The ground-state spin of Mn₈ as a closed ladder of 4 rungs with crossed diagonals

All 8 sites are Mn²⁺ (s = 5/2). H = Σ J Sᵢ·Sⱼ over 20 bonds (model values, cm⁻¹):
J = 6 on 1–5, 2–6, 3–7, 4–8
J = 2 on 1–2, 1–4, 2–3, 3–4, 5–6, 5–8, 6–7, 7–8
J = 1 on 1–6, 1–8, 2–5, 2–7, 3–6, 3–8, 4–5, 4–7
Without diagonalizing, which total spin from 0 to 20 has the least energy E(S)? M is the total Sᶻ.

Bounds are rounded outwards (lower ones down, upper ones up). Differences and the percentage come from the printed bounds.

Lieb–Mattis fails on the loop 1–2–5–1, with its 3 antiferromagnetic bonds. A best collinear state turns 2, 4, 5, 7 down and frustrates 1–6, 1–8, 2–5, 2–7, 3–6, 3–8, 4–5, 4–7, for an energy −300 + 2×50 = −200 and |M| = 0.

S(A) sums the spins on the sites A, and a ⊗ b → c gives the sizes of two spins and of their sum. In a coupled state Sᵢ acts as gᵢS(A) (projection theorem), with g = 1 at first. Joining A to B adds the energy K times the product S(A)·S(B), where K = Σ J gᵢgⱼ over the bonds between them:
  Align S(1,6,8) to 15/2: g = 1/3, inner bonds 2×1×6.25 = 12.5.
  Align S(2,4,7) to 15/2: g = 1/3, inner bonds 2×1×6.25 = 12.5.
  S(2,4,7) with S₃, 15/2 ⊗ 5/2 → 5: product (30 − 63.75 − 8.75)/2 = −21.25, K = 2×2×(1/3) + 6×(1/3) = 10/3, energy −425/6; g scales by (63.75 − 21.25)/30 = 17/12 and −5/12.
  S(2,3,4,7) with S₅, 5 ⊗ 5/2 → 15/2: product (63.75 − 30 − 8.75)/2 = 12.5, K = 2×1×(17/36) = 17/18, energy 425/36; g scales by (30 + 12.5)/63.75 = 2/3 and 1/3.
  S(1,6,8) with S(2,3,4,5,7), 15/2 ⊗ 15/2 → 0: product (0 − 63.75 − 63.75)/2 = −63.75, K = 4×2×(17/54)×(1/3) + 6×(1/3)×(1/3) + 2×6×(17/54)×(1/3) + 2×1×(−5/18)×(1/3) + 2×2×(1/3)×(1/3) = 245/81, energy −20825/108.
So min E ≤ 2×12.5 − 425/6 + 425/36 − 20825/108 = −6125/27, with S = 0. A matrix-product state certifies E(0) ≤ −241.3. Any sector with a lower bound above that is out.

Split H − 10M into solvable pieces, whose minima add up to a lower bound. M′ is a piece's own M:
  2 S₁·S₅ − 2M′ is least at 5/2 ⊗ 5/2 → 0: 2×(−8.75) − 2×0 = −17.5; likewise S₂·S₆, S₃·S₇ and S₄·S₈
  −S₁·S₆ is least at 5/2 ⊗ 5/2 → 5: −6.25; likewise S₁·S₈, S₂·S₅, S₂·S₇, S₃·S₆, S₃·S₈, S₄·S₅ and S₄·S₇
  S(1,2,5,6)² − 4M′ is least at spin 1: 2 − 4×1 = −2; likewise S(1,4,5,8)², S(2,3,6,7)² and S(3,4,7,8)²
Bonds in several pieces get their full J: 3×2 = 6 on 1–5; 2 − 1 = 1 on 1–6 (and bonds equivalent by symmetry). The pieces' fields total 2×4 + 2 = 10 on every site. Subtract the squares' s(s+1) terms, 140. The sum is −4×17.5 − 8×6.25 − 4×2 − 140 = −268, so at M = S, E(S) ≥ −268 + 10S. That reaches −241.3 at S ≈ 2.67, and excludes S ≥ 3.

A moment bound minimizes ⟨H⟩ requiring only ⟨O†O⟩ ≥ 0 for spin polynomials O of a given degree (at degree 3, scalars and vectors on connected sites), and that S² acts as S(S+1) in the moments used. Optimality adds two facts about a sector's lowest state: ⟨[H, Sᵢ·Sⱼ×Sₖ]⟩ = 0, and ⟨[O, [H, O]]⟩ ≥ 0 for O = Σ c Sᵢ·Sⱼ. Certified bounds on E(S) (costs are for S = 0), with a dash where one wasn't run:
S | multiplets | degree 1 (5 moments, <0.1 s) ≥ | degree 2 (49, <0.1 s) ≥ | + optimality (49, 0.2 s) ≥ | + degree 3 (329, 5 s) ≥ | trial ≤
0 | 2666 | −280.01 | −242.10 | −241.98 | −241.35 | −241.30
1 | 7700 | −277.51 | −239.51 | −239.37 | −238.61 | −238.56
2 | 11,900 | −272.51 | −234.26 | – | – | –
The spins not listed are already excluded.

Degree 1 removes none; degree 2 removes S = 1 and 2. E(0) is enclosed to 0.05 cm⁻¹ (0.021% of 241.3). So the ground state has S = 0, as the collinear state suggests. The lowest level of another spin lies between −238.61 + 241.3 = 2.69 and −238.56 + 241.35 = 2.79 cm⁻¹ higher.

Uncertified, symmetrized ⟨Sᵢ·Sⱼ⟩ at S = 0 in the last relaxation (trial state in brackets), for one bond of each symmetry class: −5.75 (−5.76) on 1–2, −8.02 (−8.02) on 1–5, 5.40 (5.41) on 1–6.